Raising a lower bound a few operators at a time: 6 electrons in 5 orbitals of triplet ethenethiol with its C1–C2 bond stretched to 1.70 Å

Triplet ethenethiol (C₂H₄S, SMILES C=CS, with its heavy atoms numbered from the left), with its C1–C2 bond stretched from 1.42 to 1.70 Å. We keep 6 electrons in 5 atom-centred combinations of ROHF/def2-SVP orbitals of the triplet, and freeze the other 26. They are 1 = sp(C1→C2), 2 = sp(C2→C1), 3 = p(S), 4 = p(C2), 5 = p(C1).

Let a_p and b_p remove an up and a down electron from orbital p, and E_pq = a_p†a_q + b_p†b_q. Then H = Σ h_pq E_pq + ½ Σ (pq|rs) (E_pq E_rs − δ_qr E_ps) is defined by these rounded integrals, with h_pq = h_qp and (pq|rs) = (qp|rs) = (rs|pq). Any others are set to zero. That can drop small repulsion integrals, apart from their mean field, which we add to h. With that and the rounding, this H is only a model of the active space. Energies are in millihartree.
h11 = −2168, h22 = −2340, h33 = −1702, h44 = −2056, h55 = −1845, h12 = −343, h13 = −6, h14 = 11, h15 = −6, h23 = 21, h24 = −23, h25 = −17, h34 = −83, h35 = 8, h45 = 19
(11|11) = 756, (11|22) = 455, (11|33) = 187, (11|44) = 329, (11|55) = 548, (22|22) = 771, (22|33) = 249, (22|44) = 554, (22|55) = 333, (33|33) = 477, (33|44) = 259, (33|55) = 172, (44|44) = 565, (44|55) = 264, (55|55) = 541
(12|12) = 13, (14|14) = 3, (15|15) = 53, (24|24) = 55, (25|25) = 3, (34|34) = 4
(11|12) = 7, (11|14) = −9, (11|23) = 4, (11|24) = −2, (11|45) = −3, (22|12) = 8, (22|23) = 8, (22|24) = −2, (22|25) = 3, (22|45) = −3, (33|15) = 8, (33|24) = −6, (33|25) = 7, (44|12) = −6, (44|14) = 8, (44|24) = 14, (44|34) = 2, (55|12) = −5, (55|14) = −6, (55|15) = −4, (55|23) = 2, (55|25) = −2, (55|45) = −2
(14|24) = 3, (15|24) = −2, (15|25) = 3, (23|24) = −2, (24|34) = −2

E₀ is the lowest energy of this finite-basis H for N↑ = 4 up and N↓ = 2 down electrons. Write u_p = a_p†a_p and d_p = b_p†b_p for the occupations. ⟨H⟩ is linear in the moments, the expectation values of normal-ordered products, which make up the reduced density matrices (RDMs). As H is real, we can take the state to be real, so that a product and its adjoint have the same moment. Minimizing ⟨H⟩ over all values of the moments that meet a chosen set of necessary conditions is a semidefinite program, and gives a lower bound (the variational 2-RDM method, or bootstrap).

The N-representability conditions that we impose are:
- Sum rules: ⟨(N↑ − 4)X⟩ = ⟨(N↓ − 2)X⟩ = 0, where X is 1, a_p†a_q or b_p†b_q.
- Box bounds: a product of occupations has a moment between 0 and 1, and any other moment is within ±0.5.
- ⟨A†A⟩ ≥ 0 for each single operator A that is a product of one or two creators or annihilators.
- The square O†O has ⟨O†O⟩ ≥ 0 for every real combination O of the operators in a chosen basis, so that their moment matrix ⟨A†B⟩ is positive semidefinite. It has a block for each way of changing N↑ and N↓: a†a (with b†b and 1), a†b, b†a, aa, ba, bb, a†a†, a†b†, b†b†, a, b, a† and b†. Complete blocks give the P (pair), Q (hole pair) and G (particle–hole) conditions.

This H is small enough to diagonalize, so we do that first. To make a trial state, we take the main kets of the exact lowest state, and optimize and round their amplitudes. This trial state, which we don't normalize, gives an upper bound. In its kets, pq creates the singlet pair a_p†b_q† + a_q†b_p†, pp creates a_p†b_p†, and a lone p creates a_p†.
ψ = 200|12 33 4 5⟩ + 165|22 33 4 5⟩ + 156|11 33 4 5⟩ − 65|12 44 3 5⟩ − 56|11 44 3 5⟩ − 46|22 44 3 5⟩ − 21|22 33 1 5⟩ − 17|33 45 1 2⟩ + 16|13 22 4 5⟩ + 15|11 33 2 5⟩ − 14|11 23 4 5⟩ − 9|33 44 1 5⟩ − 7|12 55 3 4⟩ − 7|22 55 3 4⟩ − 6|11 33 2 4⟩ + 6|14 22 3 5⟩ − 6|33 44 2 5⟩ − 5|11 24 3 5⟩ − 5|11 55 3 4⟩ + 5|15 44 2 3⟩ + 4|22 33 1 4⟩ + 3|11 22 3 5⟩ + 3|11 44 2 5⟩ − 3|22 44 1 5⟩
Its energy is U ≈ −7762.302, and its correlation energy, counted from the determinant of its most occupied natural orbitals, is 20. The orbitals hold 0.99, 1.02, 1.90, 1.09 and 1.00 electrons. By the gap we mean U minus the lower bound, and by a gain or loss a rise or fall of the lower bound. We also solve with complete blocks beforehand, and use that bound and E₀ to judge our progress and decide when to stop.

We start with the operators that act only within orbitals {1, 2}:
Block a†a: 1, u1, a1†a2, a2†a1, u2, d1, b1†b2, b2†b1, d2
Block a†b: a1†b1, a1†b2, a2†b1, a2†b2
Block b†a: b1†a1, b1†a2, b2†a1, b2†a2
Block aa: a2a1
Block ba: b1a1, b2a1, b1a2, b2a2
Block bb: b2b1
Block a†a†: a1†a2†
Block a†b†: a1†b1†, a1†b2†, a2†b1†, a2†b2†
Block b†b†: b1†b2†
Block a: a1, a2
Block b: b1, b2
Block a†: a1†, a2†
Block b†: b1†, b2†
The bound is then −8620.

At each step we look for single operators or small groups that would rule out the current minimizer, and shortlist them, mainly by cheap estimates that use ψ. We try each candidate by solving again, and keep the one that raises the bound most per operator. Those that we show or work through are picked afterwards: the winner, and a sample that favours large gains and violations. Choices are made before rounding, and ties or very near ties are broken arbitrarily. Gains, losses and computed bounds follow from the rounded gaps, so a very small gain or loss shows as zero. Moments, matrix entries, weights and other diagnostics are each rounded from unrounded values, so they can disagree in the last digits, or show as zero when small. Numbers are computed in floating point unless they are called proved. Proved bounds are rounded outwards, and the windows between them come from the printed numbers, as do percentages. By the minimizer we mean the optimal moments, taken near their analytic centre if they aren't unique.

In tables, O combines the new operators, and perhaps some already in the basis, so that its square has a negative average at the minimizer.

Steps 1 to 9, showing only what we keep:
step | gap | add | O | ⟨O†O⟩ | in ψ | gain
1 | 858 | a3†a4 | a3†a4 − 0.5 u1 − 0.5 u2 | −0.75 | 0.25 | 69
2 | 789 | a4†b4† | a4†b4† + 0.7 a1†b1† + 0.7 a2†b1† | −1.4 | 0.01 | 62
3 | 727 | a4†b4 | a4†b4 − 0.7 a1†b1 − 0.7 a2†b2 | −1.4 | <0.01 | 63
4 | 664 | a5†b5† | a5†b5† + 0.7 a1†b1† + 0.7 a1†b2† | −1.4 | 0.01 | 60
5 | 604 | a5†b5 | a5†b5 − 0.7 a1†b1 − 0.7 a2†b2 | −1.4 | <0.01 | 59
6 | 545 | b3, b4 | b4 − 0.6 b2 − 0.5 b3 | −0.81 | 0.19 | 81
7 | 464 | d3 | d3 + 0.8 b1†b2 + 0.8 b2†b1 − 0.9 | −2.2 | 0.73 | 35
8 | 429 | a3†a2 | a3†a2 − 0.6 d3 + 0.7 | −0.91 | 0.047 | 34
9 | 395 | a4†a1 | a4†a1 + 0.6 u2 − 0.6 d1 | −1.0 | 0.12 | 32

The dual solution is a certificate: it writes ⟨H⟩ as the bound plus nonnegative terms, such as weighted squares. A term's slack is its value in ψ, so the slacks add up to the gap and show where the bound, or ψ, falls short. In a tight certificate, an operator's square can therefore have a large weight only if the operator nearly annihilates ψ. A certificate's split into squares isn't unique, so squares that we quote in different places can come from different splits.

Step 10. The gap is 363. We try 29 candidates, and show 8.
Slack in each block or other part of the certificate, leaving out any that rounds to zero: box bounds 333, single operators 4, a†a 15, a†b 3, a†b† 6, b 2.
Terms with most slack, taking at most one from each block: 32(0.5 + ⟨u4b2†b4⟩) has 16; 28(0.5 + ⟨d4a2†a4⟩) has 14.
The off-diagonal moments that lower the minimizer's energy most, relative to ψ, are ⟨a3†a4⟩ = 0.15 (0.00 in ψ; coefficient −166 in ⟨H⟩, counting every term with this moment), ⟨b2†b3⟩ = −0.5 (−0.03 in ψ; coefficient 42 in ⟨H⟩), ⟨a4†a5⟩ = −0.5 (0.00 in ψ; coefficient 38 in ⟨H⟩) and ⟨b4†b5⟩ = −0.5 (−0.01 in ψ; coefficient 38 in ⟨H⟩).
add | O | ⟨O†O⟩ | in ψ | gain
a4†a2 | a4†a2 − 0.5 d1 − 0.5 d2 | −0.74 | 0.21 | 27
a5†a1 | a4†a1 − a5†a1 | −1.0 | 0.01 | 16
a5†a2 | a3†a2 − a5†a2 | −0.95 | 0.008 | 20
d4 | d4 + 0.8 a4†a1 − 0.7 a3†a2 | −1.4 | 0.10 | 20
d5 | d5 − 0.7 a3†a4 − 0.7 a4†a1 | −1.3 | 0.01 | 20
a2†b4† | a4†b4† + 0.8 a2†b4† | −1.0 | 0.21 | 24
a4†b3† | a4†b3† + a4†b4† | −1.5 | <0.01 | 5
a4† | a4† + 0.5 a2† | −0.16 | 0.081 | 13
We keep a4†a2, which moves an electron from sp(C2→C1) to p(C2).

Step 11. The gap is 336. We try 29 candidates, and show 7.
The minimizer has ⟨d4a1†a4⟩ = −0.5 (0.00 in ψ; coefficient 16 in ⟨H⟩) and ⟨u1b1†b4⟩ = 0.5 (0.01 in ψ; coefficient −18 in ⟨H⟩). For A = a1†b4†, B = a4†b4† and C = a1†b1†,
⟨A†A⟩ = 1 − ⟨u1⟩ − ⟨d4⟩ + ⟨u1d4⟩ = 0.45
⟨A†B⟩ = −⟨a1†a4⟩ + ⟨d4a1†a4⟩ = −0.48, ⟨B†B⟩ = 1 − ⟨u4⟩ − ⟨d4⟩ + ⟨u4d4⟩ = 0.01
⟨A†C⟩ = −⟨b1†b4⟩ + ⟨u1b1†b4⟩ = 0.59, ⟨B†C⟩ = ⟨a1†b1†b4a4⟩ = −0.04, ⟨C†C⟩ = 1 − ⟨u1⟩ − ⟨d1⟩ + ⟨u1d1⟩ = 0.18
So O = A + 0.9B − 0.8C has ⟨O†O⟩ = −1.2, against 0.69 in ψ.
Adding a1†b4† would constrain ⟨d4a1†a4⟩ and ⟨u1b1†b4⟩, whose box-bound terms have slack 12 + 9 = 21. It gains 16.
Other candidates:
add | O | ⟨O†O⟩ | in ψ | gain
a5†a2 | a5†a2 − 0.7 a3†a2 − 0.7 a4†a2 | −1.4 | <0.01 | 21
d4 | d4 + 0.7 a4†a1 + 0.7 a4†a2 | −1.3 | 0.10 | 33
d5 | d5 − 0.7 a3†a4 − 0.7 a4†a1 | −1.3 | 0.01 | 33
a1†b4 | a1†b4 − a4†b4 | −1.0 | 0.04 | 23
a4†b3† | a4†b3† + a4†b4† | −1.5 | <0.01 | 5
b3† | b3† − 0.8 b2† − 0.7 b1† | −1.2 | 0.09 | 6
We keep d4, which counts the down electrons in p(C2). The new certificate has d4 in the square of u1 + 0.69 a2†a1 − 0.67 a1†a2 − 0.45 d4 + …, with weight 113.

Step 12. The gap is 303. We try 30 candidates, and show 7.
The minimizer has ⟨a1†a2†a5a4⟩ = −0.5 (0.00 in ψ; coefficient 4 in ⟨H⟩) and ⟨d2a2†a5⟩ = −0.5 (0.01 in ψ; coefficient 6 in ⟨H⟩). For A = a2†a5, B = a4†a1, C = d2 and D = u1,
⟨A†A⟩ = ⟨u5⟩ − ⟨u2u5⟩ = 0.48
⟨A†B⟩ = ⟨a1†a2†a5a4⟩ = −0.5, ⟨B†B⟩ = ⟨u1⟩ − ⟨u1u4⟩ = 0.03
⟨A†C⟩ = ⟨d2a2†a5⟩ = −0.5, ⟨B†C⟩ = ⟨d2a1†a4⟩ = −0.04, ⟨C†C⟩ = ⟨d2⟩ = 0.51
⟨A†D⟩ = ⟨u1a2†a5⟩ = 0.5, ⟨B†D⟩ = 0, ⟨C†D⟩ = ⟨u1d2⟩ = 0.33, ⟨D†D⟩ = ⟨u1⟩ = 0.56
So O = A + 0.8B + 0.7C − 0.6D has ⟨O†O⟩ = −1.5, against 0.63 in ψ.
Adding a2†a5 would constrain ⟨d3a2†a5⟩, ⟨u1a2†a5⟩, ⟨d2a2†a5⟩, ⟨u2a1†a5⟩ and ⟨a1†a2†a5a4⟩, whose box-bound terms have slack 7 + 6 + 3 + 2 + 2 = 20. It gains 19.
Other candidates:
add | O | ⟨O†O⟩ | in ψ | gain
a3†a5 | a3†a2 − a3†a5 | −1.3 | 0.01 | 11
a5†a2 | a5†a2 − 0.7 a3†a2 − 0.7 a4†a2 | −1.4 | <0.01 | 23
b2†b5 | b2†b5 + 0.7 d3 − 0.7 | −1.2 | 0.05 | 17
b3†b2 | a4†a2 − b3†b2 | −0.94 | 0.039 | 20
a4†b2† | a4†b2† + a4†b4† | −0.72 | 0.013 | 12
b3† | b3† − 0.8 b2† − 0.6 b1† | −1.1 | 0.10 | 7
We keep a5†a2, which moves an electron from sp(C2→C1) to p(C1). The new certificate has a5†a2 in the square of a5†a2 + 0.59 d3 + 0.33 d2 − 0.8 + …, with weight 15, and its cross terms with a5†a2 supply −24 of the coefficient −34 of ⟨a2†a5⟩ in ⟨H⟩.

Step 13. The gap is 279.5. We try 29 candidates.
As a check, we then solve for each operator not yet in block a†a, with these gains: a1†a3 → 2.7; a1†a4 → 4.2; a1†a5 → 12.1; a2†a3 → 3.5; a2†a4 → 0.5; a2†a5 → 2.0; a3†a1 → 15.2; u3 → 15.5; a3†a5 → 12.8; a4†a3 → 7.0; u4 → 16.8; a4†a5 → 23.2; a5†a1 → 16.1; a5†a3 → 5.1; a5†a4 → 15.3; u5 → 15.1; b1†b3 → 4.4; b1†b4 → 15.4; b1†b5 → 15.3; b2†b3 → 18.1; b2†b4 → 13.2; b2†b5 → 17.5; b3†b1 → 6.3; b3†b2 → 20.0; b3†b4 → 10.3; b3†b5 → 6.3; b4†b1 → 15.4; b4†b2 → 12.9; b4†b3 → 10.3; b4†b5 → 13.8; b5†b1 → 16.4; b5†b2 → 18.3; b5†b3 → 6.3; b5†b4 → 13.0; d5 → 0.0.
The best of these is also the best of our candidates. We keep a4†a5, which moves an electron from p(C1) to p(C2).

Step 14. The gap is 256.3. We try 29 candidates, and show 10.
Terms with most slack: 32(0.5 + ⟨u4b2†b4⟩) has 16; the square of a3†a4 + 0.33 a4†a2 − 0.32 a3†a2 − 0.29 + … with weight 269 has 10.
Off the diagonal, the energy is lowered most by ⟨a3†a4⟩ = 0.12 (0.00 in ψ; coefficient −166 in ⟨H⟩), ⟨b2†b3⟩ = −0.5 (−0.03 in ψ; coefficient 42 in ⟨H⟩), ⟨b4†b5⟩ = −0.5 (−0.01 in ψ; coefficient 38 in ⟨H⟩) and ⟨u4b2†b4⟩ = −0.5 (0.01 in ψ; coefficient 28 in ⟨H⟩).
The minimizer has ⟨a2†b5†b1a4⟩ = 0.5 (0.00 in ψ; coefficient −4 in ⟨H⟩), ⟨d4b1†b5⟩ = 0.44 (0.00 in ψ; coefficient 0 in ⟨H⟩), ⟨u2⟩ = 0.52, ⟨d1⟩ = 0.44, ⟨d4⟩ = 0.09, ⟨u2u4⟩ = 0.48, ⟨d1d5⟩ = 0 and ⟨d4a2†a4⟩ = −0.04. For O = a4†a2 − 0.9 b5†b1 + 0.8 d4,
⟨O†O⟩ = [⟨u2⟩ − ⟨u2u4⟩] + 0.81[⟨d1⟩ − ⟨d1d5⟩] + 0.64⟨d4⟩ − 1.8⟨a2†b5†b1a4⟩ + 1.6⟨d4a2†a4⟩ − 1.44⟨d4b1†b5⟩ = 0.04 + 0.36 + 0.06 − 0.90 − 0.06 − 0.63 = −1.13, against 0.47 in ψ.
Adding b5†b1 would constrain ⟨d3b1†b5⟩, ⟨a2†b5†b1a4⟩, ⟨u1b1†b5⟩ and ⟨u2b1†b5⟩, whose box-bound terms have slack 8 + 2 + 1 + 1 = 12. It gains 16.6.
Other candidates:
add | O | ⟨O†O⟩ | in ψ | gain
b1†b5 | b1†b5 − 0.8 a4†a2 − 0.6 d4 | −1.3 | 0.04 | 15.5
b2†b3 | a4†a2 − 0.9 b2†b3 − 0.5 d2 | −0.88 | 0.44 | 18.2
b2†b5 | b2†b5 + 0.7 d3 − 0.7 | −1.2 | 0.05 | 17.1
b3†b2 | a4†a2 − b3†b2 | −0.94 | 0.039 | 20.1
b5†b2 | b5†b2 + 0.8 d3 − 0.7 u1 − 0.7 u2 | −1.6 | 0.56 | 18.4
a4†b2† | a4†b2† + a4†b4† | −0.71 | 0.013 | 11.3
b1†b3†, b2†b3†, b3†b5† | b3†b5† − 0.7 b1†b3† − 0.7 b2†b3† | −2.4 | 0.09 | 22.3
b3† | b3† − 0.8 b2† − 0.6 b1† | −1.1 | 0.10 | 6.9
b3†, b4†, b5† | b3† − 0.7 b2† − 0.6 b5† + 0.4 b4† | −1.4 | 0.53 | 25.3
We keep b3†b2, which moves an electron from sp(C2→C1) to p(S).

Step 15. The gap is 236.2. We try 31 candidates, and show 15.
Slack by part: box bounds 204, single operators 1, a†a 18, a†b 4, a†b† 6, b 3.
(a) The minimizer has ⟨a3†b4†b3a4⟩ = −0.5 (0.00 in ψ; coefficient 8 in ⟨H⟩) and ⟨d3b2†b4⟩ = 0.5 (0.02 in ψ; coefficient −12 in ⟨H⟩). For A = b3†b4, B = a3†a4 and C = b3†b2,
⟨A†A⟩ = ⟨d4⟩ − ⟨d3d4⟩ = 0.09
⟨A†B⟩ = ⟨a3†b4†b3a4⟩ = −0.5, ⟨B†B⟩ = ⟨u4⟩ − ⟨u3u4⟩ = 0.03
⟨A†C⟩ = ⟨b2†b4⟩ − ⟨d3b2†b4⟩ = −0.50, ⟨B†C⟩ = ⟨a3†b2†b3a4⟩ = −0.02, ⟨C†C⟩ = ⟨d2⟩ − ⟨d2d3⟩ = 0.05
So O = A + 0.8B + 0.7C has ⟨O†O⟩ = −1.4, against 0.10 in ψ.
Adding b3†b4 would constrain ⟨a3†b4†b3a4⟩, ⟨d3b2†b4⟩, ⟨d2b3†b4⟩ and ⟨a2†b3†b4a4⟩, whose box-bound terms have slack 4 + 4 + 3 + 2 = 13. It gains 13.9.
(b) The minimizer has ⟨a2†b1†b5a4⟩ = 0.5 (0.00 in ψ; coefficient −4 in ⟨H⟩), ⟨d4b1†b5⟩ = 0.44 (0.00 in ψ; coefficient 0 in ⟨H⟩), ⟨u2⟩ = 0.52, ⟨d4⟩ = 0.12, ⟨d5⟩ = 0.01, ⟨u2u4⟩ = 0.48, ⟨d1d5⟩ = 0 and ⟨d4a2†a4⟩ = −0.05. For O = b1†b5 − 0.8 a4†a2 − 0.6 d4,
⟨O†O⟩ = [⟨d5⟩ − ⟨d1d5⟩] + 0.64[⟨u2⟩ − ⟨u2u4⟩] + 0.36⟨d4⟩ − 1.6⟨a2†b1†b5a4⟩ − 1.2⟨d4b1†b5⟩ + 0.96⟨d4a2†a4⟩ = 0.01 + 0.03 + 0.04 − 0.80 − 0.53 − 0.05 = −1.30, against 0.04 in ψ.
Adding b1†b5 would constrain ⟨d3b1†b5⟩, ⟨a2†b1†b5a4⟩, ⟨u1b1†b5⟩ and ⟨u2b1†b5⟩, whose box-bound terms have slack 8 + 2 + 1 + 1 = 12. It gains 15.5.
(c) The minimizer has ⟨b4†b5⟩ = −0.5 (−0.01 in ψ; coefficient 38 in ⟨H⟩). For O = b5 + 0.9 b4,
⟨O†O⟩ = ⟨d5⟩ + 0.81⟨d4⟩ + 1.8⟨b4†b5⟩ = 0.01 + 0.10 − 0.90 = −0.79, against 0.060 in ψ.
Adding b5 would constrain ⟨b3†b5⟩ and ⟨b4†b5⟩, whose box-bound terms have slack 7 + 4 = 11. It gains 19.1.
Gains from other candidates: u3 → 9.9; u3, b1†b5 and b2†b5 → 56.9; u5 → 18.0; b3†b5 → 17.3; b4†b5 → 14.2; b5†b2 → 18.0; a4†b1 → 8.8; a4†b2 → 16.2; a1†b5† → 6.5; a3†b3† → 4.0; a4†b2† → 15.2; b1†b3†, b2†b3† and b3†b5† → 22.9.
We keep b5, which takes an electron from p(C1). To see why b5 and b3 go together, note that b5|12 55 3 4⟩ = b3|12 33 4 5⟩. These kets have amplitudes −7 and 200 in ψ, so they cancel in b5 + 0.035 b3. Its square averages to 0.0022 in ψ, against 0.0033 for b5 alone. The new certificate has b5 in the square of b5 − 0.13 b2 + 0.06 b3 + 0.06 b4 + …, with weight 128, and its cross terms with b5 supply all of the coefficient −34 of ⟨b2†b5⟩ in ⟨H⟩.

Step 16. The gap is 217.1. We try 31 candidates, and show 7.
The minimizer has ⟨a3†b3†b4a4⟩ = −0.5 (0.00 in ψ; coefficient 8 in ⟨H⟩), ⟨a2†b4†b3a4⟩ = 0.5 (0.01 in ψ; coefficient −4 in ⟨H⟩), ⟨u2⟩ = 0.53, ⟨u4⟩ = 0.96, ⟨d3⟩ = 0.88, ⟨u2u4⟩ = 0.49, ⟨u3u4⟩ = 0.93 and ⟨d3d4⟩ = 0.00. For O = a3†a4 − a4†a2 + 0.8 b4†b3,
⟨O†O⟩ = [⟨u4⟩ − ⟨u3u4⟩] + [⟨u2⟩ − ⟨u2u4⟩] + 0.64[⟨d3⟩ − ⟨d3d4⟩] + 1.6⟨a3†b3†b4a4⟩ − 1.6⟨a2†b4†b3a4⟩ = 0.03 + 0.04 + 0.56 − 0.80 − 0.80 = −0.97, against 0.57 in ψ.
Adding b4†b3 would constrain ⟨a3†b3†b4a4⟩, ⟨d2b3†b4⟩ and ⟨a2†b4†b3a4⟩, whose box-bound terms have slack 4 + 3 + 2 = 9. It gains 10.4.
Other candidates:
add | O | ⟨O†O⟩ | in ψ | gain
u5 | a4†a1 − 0.8 u5 + 0.6 | −0.69 | 0.067 | 20.0
b3†b4 | b3†b4 + 0.8 a3†a4 + 0.7 b3†b2 | −1.4 | 0.10 | 13.7
b4†b5 | b4†b5 − 0.7 u1 + 0.5 d3 | −1.0 | 0.17 | 9.9
a4†b1 | a4†b1 − a4†b4 | −1.1 | 0.01 | 8.6
a4†b2 | a4†b2 − a4†b4 | −0.92 | 0.011 | 16.0
a4†b2† | a4†b2† + a4†b4† | −1.0 | 0.01 | 14.9
We keep u5, which counts the up electrons in p(C1). Note that d3|12 33 4 5⟩ = u5|12 33 4 5⟩. So this ket of ψ is annihilated by d3 − u5. Its square averages to 0.094 in ψ, against 0.91 for d3 alone. The new certificate has u5 in the square of d2 − 0.94 u1 − 0.93 u5 + 0.59 d3 + …, with weight 145.

Step 17. The gap is 197.1. We try 29 candidates, and show 7.
(a) The minimizer has ⟨u5b1†b4⟩ = 0.5 (0.02 in ψ; coefficient −12 in ⟨H⟩), ⟨d3b1†b4⟩ = −0.22 (0.02 in ψ; coefficient 0 in ⟨H⟩), ⟨u5⟩ = 0.99, ⟨d3⟩ = 0.91, ⟨d4⟩ = 0.12, ⟨u5d3⟩ = 0.89 and ⟨d1d4⟩ = 0.04. For O = b1†b4 − 0.8 u5 + 0.7 d3,
⟨O†O⟩ = [⟨d4⟩ − ⟨d1d4⟩] + 0.64⟨u5⟩ + 0.49⟨d3⟩ − 1.6⟨u5b1†b4⟩ + 1.4⟨d3b1†b4⟩ − 1.12⟨u5d3⟩ = 0.08 + 0.63 + 0.45 − 0.80 − 0.31 − 1.00 = −0.95, against 0.10 in ψ.
Adding b1†b4 would constrain ⟨u1b1†b4⟩ and ⟨u5b1†b4⟩, whose box-bound terms have slack 9 + 6 = 15. It gains 21.4.
(b) The minimizer has ⟨u4b2†b4⟩ = −0.5 (0.01 in ψ; coefficient 28 in ⟨H⟩), ⟨d2⟩ = 0.51, ⟨u4d2⟩ = 0.50, ⟨u4d4⟩ = 0.08 and ⟨b2†b4⟩ = 0.00. For O = a4†b2 − a4†b4,
⟨O†O⟩ = [⟨d2⟩ − ⟨u4d2⟩] + [⟨d4⟩ − ⟨u4d4⟩] − 2[⟨b2†b4⟩ − ⟨u4b2†b4⟩] = 0.01 + 0.04 − 1.00 = −0.95, against 0.011 in ψ.
Adding a4†b2 would constrain ⟨u4b2†b4⟩, whose box-bound term has slack 16. It gains 16.6.
Gains from other candidates: b4†b1 → 21.4; b4†b5 → 11.0; b5†b4 → 10.1; a2†a3† and a2†a5† → 13.4; a4†b3† → 5.1.
We keep b1†b4, which moves an electron from p(C2) to sp(C1→C2).

Step 18. The gap is 175.7. We try 30 candidates, and show 9.
Off the diagonal, the energy is lowered most by ⟨u4b2†b4⟩ = −0.5 (0.01 in ψ; coefficient 28 in ⟨H⟩), ⟨a2†b4†b2a4⟩ = −0.12 (−0.02 in ψ; coefficient 110 in ⟨H⟩), ⟨b3†b4⟩ = 0.34 (0.28 in ψ; coefficient −166 in ⟨H⟩) and ⟨u4b1†b4⟩ = −0.5 (0.02 in ψ; coefficient 16 in ⟨H⟩).
add | O | ⟨O†O⟩ | in ψ | gain
b1†b5 | a4†a2 − b1†b5 | −0.94 | 0.010 | 16.0
b2†b5 | b2†b5 − 0.7 u5 + 0.7 d3 | −1.3 | 0.05 | 14.8
b3†b4 | b3†b4 + 0.8 a3†a4 + 0.7 b3†b2 | −1.4 | 0.10 | 16.9
b4†b2 | a3†a2 + a3†a4 − b4†b2 | −1.5 | 0.47 | 17.5
b4†b5 | b4†b5 − 0.7 u1 + 0.5 d3 | −1.0 | 0.17 | 11.4
a4†b2 | a4†b2 − a4†b4 | −0.92 | 0.011 | 16.4
a2†a3†, a2†a5† | a2†a3† − a2†a5† | −0.66 | 0 | 13.4
a4†b1† | a4†b1† + a4†b4† | −1.0 | 0.01 | 7.7
a4†b2† | a4†b2† + a4†b4† | −0.94 | 0.013 | 15.0
We keep b4†b2, which moves an electron from sp(C2→C1) to p(C2). The new certificate has b4†b2 in the square of a4†a2 + 0.26 b4†b2 − 0.19 a4†a1 − 0.15 d3 + …, with weight 155, and its cross terms with b4†b2 supply all of the coefficient −12 of ⟨d3b2†b4⟩ in ⟨H⟩.

Step 19. The gap is 158.2. We try 30 candidates, and show 12.
Terms with most slack: 40(0.5 + ⟨u4b2†b4⟩) has 20; 16(0.5 + ⟨d3b1†b5⟩) has 8.
(a) The minimizer has ⟨u4b2†b4⟩ = −0.5 (0.01 in ψ; coefficient 28 in ⟨H⟩), ⟨d2⟩ = 0.51, ⟨d4⟩ = 0.12, ⟨u4d2⟩ = 0.50, ⟨u4d4⟩ = 0.09 and ⟨b2†b4⟩ = 0.01. For O = a4†b2 − a4†b4,
⟨O†O⟩ = [⟨d2⟩ − ⟨u4d2⟩] + [⟨d4⟩ − ⟨u4d4⟩] − 2[⟨b2†b4⟩ − ⟨u4b2†b4⟩] = 0.01 + 0.03 − 1.02 = −0.98, against 0.01 in ψ.
Adding a4†b2 would constrain ⟨u4b2†b4⟩, whose box-bound term has slack 20. It gains 20.2.
(b) The minimizer has ⟨a2†b1†b5a4⟩ = 0.5 (0.00 in ψ; coefficient −4 in ⟨H⟩), ⟨u2⟩ = 0.52, ⟨d5⟩ = 0.01, ⟨u2u4⟩ = 0.49 and ⟨d1d5⟩ = 0. For O = a4†a2 − b1†b5,
⟨O†O⟩ = [⟨u2⟩ − ⟨u2u4⟩] + [⟨d5⟩ − ⟨d1d5⟩] − 2⟨a2†b1†b5a4⟩ = 0.03 + 0.01 − 1.00 = −0.96, against 0.01 in ψ.
Adding b1†b5 would constrain ⟨d3b1†b5⟩, ⟨u5b1†b5⟩, ⟨a2†b1†b5a4⟩ and ⟨b1†b2†b5b4⟩, whose box-bound terms have slack 8 + 4 + 2 + 2 = 16. It gains 18.3.
(c) The minimizer has ⟨u3b1†b4⟩ = 0.5 (0.02 in ψ; coefficient 0 in ⟨H⟩), ⟨u3⟩ = 0.99, ⟨d1d4⟩ = 0.04 and ⟨b1†b4⟩ = 0.01. For O = b1†b4 − 0.8 u3 + 0.6,
⟨O†O⟩ = [⟨d4⟩ − ⟨d1d4⟩] + 0.64⟨u3⟩ + 0.36 − 1.6⟨u3b1†b4⟩ + 1.2⟨b1†b4⟩ − 0.96⟨u3⟩ = 0.08 + 0.63 + 0.36 − 0.80 + 0.01 − 0.95 = −0.67, against 0.078 in ψ.
Adding u3 would constrain ⟨u3b1†b4⟩, whose box-bound term has slack 5. It gains 28.2.
Gains from other candidates: u4 → 28.2; b2†b5 → 14.8; b3†b4 → 11.8; b4†b3 → 10.0; b4†b5 → 11.3; b5†b4 → 10.4; a2†a3† and a2†a5† → 13.5; a4†b2† → 19.6; a3† and a5† → 13.3.
We keep u3, which counts the up electrons in p(S). The new certificate has u3 in the square of u1 + 0.77 u3 − 0.36 a3†a4 − 2.37 + …, with weight 273, and its cross terms with u3 supply −152 of the coefficient −166 of ⟨a3†a4⟩ in ⟨H⟩.

Steps 20 to 33, showing only what we keep:
step | gap | add | O | ⟨O†O⟩ | in ψ | gain
20 | 130.0 | b1†b5 | b1†b5 + 0.7 u3 − 0.7 u5 | −1.4 | 0.01 | 25.9
21 | 104.1 | b2†b5 | b2†b5 + 0.7 u3 − 0.7 u5 | −1.4 | 0.01 | 19.6
22 | 84.5 | a1†a5 | a4†a2 − 0.9 a1†a5 + 0.6 b4†b2 | −0.95 | 0.55 | 19.2
23 | 65.3 | b3†b4 | b3†b4 + 0.8 a3†a4 − 0.7 a4†a2 | −1.4 | 0.08 | 14.2
24 | 51.1 | b2†b4 | b2†b4 + b2†b5 | −1.0 | 0.04 | 15.1
25 | 36.0 | b4†b3 | a3†a4 − a4†a2 + 0.8 b4†b3 | −1.0 | 0.57 | 7.6
26 | 28.42 | a3†a5 | a3†a5 + 0.5 u1 + 0.5 a1†a5 | −0.75 | 0.21 | 7.24
27 | 21.18 | b4†b5 | b4†b5 − 0.7 u2 + 0.5 u3 | −1.0 | 0.14 | 6.50
28 | 14.68 | a2†a4 | b1†b5 − 0.6 a2†a4 | −0.42 | 0.18 | 5.29
29 | 9.39 | a5†a1 | a5†a1 − 0.9 b3†b4 | −0.64 | 0.082 | 2.20
30 | 7.19 | a3†a1 | a3†a1 + 0.6 u5 − 0.7 | −0.21 | 0.007 | 2.15
31 | 5.04 | b3b1 | b2b1 + 0.1 b3b1 | −0.0034 | 0.0010 | 0.75
32 | 4.29 | b2†b3 | b1†b5 − 0.8 b2†b4 + 0.5 b1†b4 + 0.4 b2†b3 + 0.1 a1†a5 | −0.025 | 0.0073 | 1.12
33 | 3.17 | b4†b1 | b4†b1 − 0.9 b4†b2 − 0.7 u1 + 0.7 a1†a2 − 0.6 a2†a1 + 0.6 u2 | −0.052 | 0.042 | 0.57

With 34 operators added, the bound is −7764.903 and the gap is 2.601. We stop here to keep the program small.

If a square averages to −v at the minimizer, forcing it up to zero should raise the bound by about kv²/2, where k is its stiffness. A new operator often gains more than that, since it allows other squares too. One extra solve gives the stiffness of every square: 1/k = gᵀ(∇²Φ)⁻¹g, where g is the gradient of that average with respect to the independent moments, and Φ = −μ Σ log det is the interior-point solver's barrier, summed over the blocks and scalar inequalities, at the central path's point with μ = gap/200. These estimates can be a poor guide, so we leave them out at steps where box bounds account for much of the gap.

To judge what completing one block would gain, we can add up kv²/2 over the negative eigenvectors that it would have at the last minimizer:
block | lowest eigenvalue | Σ kv²/2 | gain
a†a | −0.069 | 0.005 | 2.223
a†b | −0.040 | 0.002 | 1.949
b†a | −0.062 | <0.001 | 0.603
aa | 0.0073 | 0 | 0.000
ba | −0.058 | <0.001 | 0.799
bb | −0.025 | 0.008 | 0.964
a†a† | −0.0049 | <0.001 | 0.126
a†b† | −0.046 | 0.001 | 2.012
b†b† | −0.023 | 0.001 | 0.608
Completing every block, which gives all of P, Q and G, would leave a gap of 0.129. Adding the T1 and T2 conditions as well, ⟨O†O + OO†⟩ ≥ 0 for every cubic O, would leave 0.119.

To see which of the first 18 choices still matter, we take each out of the final basis in turn:
operators | gain when added | loss if removed now
a3†a4 | 69 | 14.02
a4†b4† | 62 | 0.090
a4†b4 | 63 | 1.40
a5†b5† | 60 | 0.103
a5†b5 | 59 | 9.88
b3, b4 | 81 | 6.85
d3 | 35 | 42.0
a3†a2 | 34 | 25.32
a4†a1 | 32 | 23.60
a4†a2 | 27 | 5.82
d4 | 33 | 51.9
a5†a2 | 23 | 12.27
a4†a5 | 23.2 | 6.11
b3†b2 | 20.1 | 0.80
b5 | 19.1 | 6.85
u5 | 20.0 | 40.8
b1†b4 | 21.4 | 0.99
b4†b2 | 17.5 | 4.95

Call an orbital full if it holds over 1.5 electrons in ψ, empty if under 0.5, and otherwise half-full. This is what the bound loses when a whole class of operators is taken out of the basis, leaving aside the constant and any linear operators:
takes electrons from | puts them into | operators | loss
half-full | half-full | 34 | 520
half-full | full | 6 | 156.8
full | full | 2 | 86.1
full | half-full | 2 | 5.55
half-full, half-full | – | 6 | 0.198
full, half-full | – | 1 | 0.198
– | half-full, half-full | 8 | 0.243

The sum-of-squares certificate for the conditions that we chose, rounded to rational numbers and verified in exact arithmetic, proves E₀ ≥ −7764.904. These are some of its main squares:
weight | operator | slack
354 | d2 − 0.72 u5 + 0.68 d4 − 0.54 u1 + … | 0.20
239 | u1 + 0.57 a2†a1 − 0.5 d4 − 1 + … | 0.10
174 | u2 − 0.6 d4 − 0.56 a2†a1 − 0.92 + … | 0.15
164 | d1 − 0.59 u5 − 0.53 b1†b2 + 0.5 b2†b1 + … | 0.09
71 | a1†b1† + 0.64 a1†b2† + 0.52 a2†b1† + 0.44 a2†b2† + … | 0.01
52 | a2†b1† − 0.88 a1†b2† − 0.31 a4†b4† + 0.17 a2†b2† | 0.01
The operator u2 − a2†a1 takes an electron from the antibonding combination of sp(C2→C1) and sp(C1→C2), φ2 − φ1 (where φ_p is orbital p), which holds only 0.02 up electrons. So its square averages to only 0.037 in ψ, against 0.51 for u2 alone.
The operator d1 − b1†b2 takes an electron from the antibonding combination of sp(C1→C2) and sp(C2→C1), φ1 − φ2, which holds only 0.013 down electrons. So its square averages to only 0.025 in ψ, against 0.49 for d1 alone.
The operator a1†b1† + a1†b2† puts an electron into the bonding combination of sp(C1→C2) and sp(C2→C1), φ1 + φ2, which already holds 0.98 down electrons. So its square averages to only 0.010 in ψ, against 0.20 for a1†b1† alone.

With the trial state, we have proved −7764.904 ≤ E₀ ≤ −7762.301, a window of 2.603, or 13% of ψ's correlation energy. Our earlier diagonalization gave E₀ ≈ −7762.421, so the lower bound is off by 2.483 and the upper by 0.120.